Ising model on the stacked honeycomb lattice, with J₁, J₂, J₃ and J₄

The infinite stacked honeycomb lattice consists of the integer points (x, y, z) with x − y not divisible by 3, with metric R² = x² + xy + y² + 2z². Each site has a spin σ = ±1, and H = Σ J σᵢσⱼ, counting each pair once, with couplings labelled by symmetry class.

class | R² | example | pairs per site
1 | 1 | (1,0,0) to (0,1,0) | 3/2
2 | 2 | (1,0,0) to (1,0,1) | 1
3 | 3 | (0,1,0) to (1,0,1), Δz = ±1 | 3
4 | 4 | (−1,0,0) to (1,0,0) | 3/2

Bound the ground-state energy per site, E₀, for (J₁, J₂, J₃, J₄) = (6, −1, −3, −5), (4, −3, 2, −4), (−5, 1, −1, 1) and (−4, 3, 2, 4).

With spatial averages C = ⟨σᵢσⱼ⟩, the energy per site is E = (3/2)J₁C₁ + J₂C₂ + 3J₃C₃ + (3/2)J₄C₄. An inequality that holds in every state of a small cluster can be averaged over all the cluster's symmetry images. That makes it a linear constraint on these moments in any configuration, periodic or not. Below, a, b, c, … are the values on a cluster's sites, in order, and brackets give the classes of their pairs. Each step adds a constraint that the last optimum violates, and minimizes E again. The steps were picked from a wider search, with the final certificate known.

For (6, −1, −3, −5), E = 9C₁ − C₂ − 9C₃ − (15/2)C₄. Term by term, E ≥ −53/2 at the moments (C₁, C₂, C₃, C₄) = (−1, 1, 1, 1).
On the right triangle a (1,0,0), b (0,1,0), c (1,0,1) [ab in class 1; ac in 2; bc in 3], ⟨(a+b−c)²⟩ = 3 + 2C₁ − 2C₂ − 2C₃ ≥ 1, as the sum is odd, so L₁ = 1 + C₁ − C₂ − C₃ ≥ 0. It was −2 at the last optimum; now linear programming gives E ≥ −49/2 at (−1, −1, 1, 1).
On the tetrahedron a (0,1,0), b (1,0,1), c (2,0,0), d (0,2,0) [da in 1; ab, bc in 3; cd in 4], one of a = b, b = c, c = d, d ≠ a must fail. Their failure rates obey 2(1 − C₃)/2 + (1 − C₄)/2 + (1 + C₁)/2 ≥ 1, or L₂ = 2 + C₁ − 2C₃ − C₄ ≥ 0. It was −2; now E ≥ −33/2 at (−1, 0, 0, 1).
On a (0,2,0), b (2,0,0), c (1,0,0), d (0,1,0) [bc, cd, da in 1; ab in 4], one of a = b, b ≠ c, c ≠ d, d ≠ a must fail. Their failure rates obey (1 − C₄)/2 + 3(1 + C₁)/2 ≥ 1, or L₃ = 2 + 3C₁ − C₄ ≥ 0. It was −2; now E ≥ −83/6 at (−1/3, 1/3, 1/3, 1).
On a (1,0,0), b (2,0,0), c (0,1,0), d (1,2,0), e (2,0,1), f (0,1,1) [ab, ac in 1; be, cf in 2; ae, af in 3; bc, bd, cd, ef in a further class 3′, with R² = 3; ad in 4; bf, ce, de, df in a further class 5, with R² = 5], ⟨(2a+b+c−d−e−f)²⟩ = 9 + 8C₁ − 4C₂ − 8C₃ − 4C₄ ≥ 1, so L₄ = 2 + 2C₁ − C₂ − 2C₃ − C₄ ≥ 0. It was −2/3; now E ≥ −79/6 at (−1/3, −1/3, 1/3, 1).
On a (1,−1,0), b (1,0,0), c (2,0,0), d (0,1,0), e (0,2,0), f (1,0,1), add these lines, whose means follow the arrows:
  3de + ab + bc + bd → 6C₁
  −bf → −C₂
  −(af + cf + df) → −3C₃
  −3ce → −3C₄
  ac + ad − 2cd → 0, in class 3′
Over 2⁶ states the least sum is −5, so L₅ = 5 + 6C₁ − C₂ − 3C₃ − 3C₄ ≥ 0. It was −2/3; now E ≥ −25/2 at (−1/3, −1, 1/3, 1).
The certificate is E + 25/2 = 3L₂ + L₅ + (3/2)(1 − C₄), in which no term is negative. From above, a search of periodic cells suggests σ = −1 only where x + y + z ≡ 0 mod 2 (4-site cell). Per cell 4 of 6, 4 of 4, 4 of 12 and 0 of 6 pairs are antiparallel, which matches the optimum, so E₀ = −25/2.
Relative to the ordering energy (a uniformly random configuration’s energy minus this one’s), 25/2, the gap went 112%, 96%, 32%, 11%, 5.3%, 0, and dropping one constraint reopens it to 24% (L₂) or 5.3% (L₅). For general couplings the multipliers are (3J₂ − 3J₃)/2 on L₂, (J₁ + 3J₂ + J₃)/2 on L₃, −J₂ on L₅ and (2J₃ − J₁ − 3J₄)/2 on (1 − C₄). Varying J₃ alone, the proof holds for −3 ≤ J₃ ≤ −1. Above −1 the structure is beaten by σ = −1 only where x + y ≡ 0 mod 2 (4-site cell), with moments (−1/3, 1, −1/3, 1).

For (4, −3, 2, −4), E = 6C₁ − 3C₂ + 6C₃ − 6C₄. With L₁ to L₅, E ≥ −17 at (−1/3, 1, −1, 1).
On the tetrahedron a (2,0,0), b (0,2,0), c (0,1,0), d (1,0,1) [bc in 1; cd, da in 3; ab in 4], one of a = b, b ≠ c, c ≠ d, d ≠ a must fail. Their failure rates obey (1 − C₄)/2 + (1 + C₁)/2 + 2(1 + C₃)/2 ≥ 1, or L₆ = 2 + C₁ + 2C₃ − C₄ ≥ 0. It was −4/3; now E ≥ −13 at (−1/3, 1, −1/3, 1).
The certificate is E + 13 = L₃ + 3L₆ + 3(1 − C₂) + 2(1 − C₄). Take σ = −1 only where x + y ≡ 0 mod 2 (4-site cell). Per cell 4 of 6, 0 of 4, 8 of 12 and 0 of 6 pairs are antiparallel, which matches the optimum, so E₀ = −13.
Relative to the ordering energy, 13, the gap went 31%, 0, and dropping one constraint reopens it to 31% (L₆). Dropping just L₃ costs nothing. The simpler choice of σ = −1 only where x − y ≡ 1 mod 3 (2-site cell) has moments (−1, 1, −1, −1), so the certificate's nonzero term is 1 − C₄ = 2, and it lies 2·2 = 4 above the lower bound.

For (−5, 1, −1, 1), E = −(15/2)C₁ + C₂ − 3C₃ + (3/2)C₄. With L₁ to L₆, E ≥ −13 at (1, −1, 1, −1).
On the sites of L₁, (a−b+c)² ≥ 1 gives L₇ = 1 − C₁ + C₂ − C₃ ≥ 0. It was −2; now E ≥ −11 at (1, 1, 1, −1).
On a (0,2,0), b (0,1,0), c (1,0,0), d (2,0,0) [ab, bc, cd in 1; da in 4], one of a = b, b = c, c = d, d ≠ a must fail. Their failure rates obey 3(1 − C₁)/2 + (1 + C₄)/2 ≥ 1, or L₈ = 2 − 3C₁ + C₄ ≥ 0. It was −2; now E ≥ −8 at (1, 1, 1, 1).
The certificate is E + 8 = L₇ + (3/2)L₈ + 2(1 − C₁) + 2(1 − C₃). Take σ = +1 everywhere. Per cell 0 of 3, 0 of 2, 0 of 6 and 0 of 3 pairs are antiparallel, which matches the optimum, so E₀ = −8.
Relative to the ordering energy, 8, the gap went 63%, 38%, 0, and dropping one constraint reopens it to 25% (L₇) or 38% (L₈). As C₄ = 1 + L₈ − 3(1 − C₁), and C₄ ≤ 1 always, any configuration within ε of E₀ has 1 − (3/2)ε ≤ C₄ ≤ 1.

For (−4, 3, 2, 4), E = −6C₁ + 3C₂ + 6C₃ + 6C₄. With L₁ to L₈, E ≥ −17 at (1/3, −1, −1, −1).
On the tetrahedron a (0,1,0), b (0,2,0), c (2,0,0), d (1,0,1) [ab in 1; cd, da in 3; bc in 4], one of a = b, b ≠ c, c ≠ d, d ≠ a must fail. Their failure rates obey (1 − C₁)/2 + (1 + C₄)/2 + 2(1 + C₃)/2 ≥ 1, or L₉ = 2 − C₁ + 2C₃ + C₄ ≥ 0. It was −4/3; now E ≥ −13 at (1/3, −1, −1/3, −1).
The certificate is E + 13 = L₈ + 3L₉ + 3(1 + C₂) + 2(1 + C₄). Take σ = −1 only where x − y + 3z ≡ 1, 2 mod 6 (4-site cell). Per cell 2 of 6, 4 of 4, 8 of 12 and 6 of 6 pairs are antiparallel, which matches the optimum, so E₀ = −13.
Relative to the ordering energy, 13, the gap went 31%, 0, and dropping one constraint reopens it to 31% (L₉). Dropping just L₈ costs nothing. For general couplings the multipliers are (−J₁ − J₃)/2 on L₈, 3J₃/2 on L₉, J₂ on (1 + C₂) and (J₁ − 2J₃ + 3J₄)/2 on (1 + C₄). Varying J₂ alone, the proof holds for J₂ ≥ 0.

The searches whose results were kept took 0.7 s.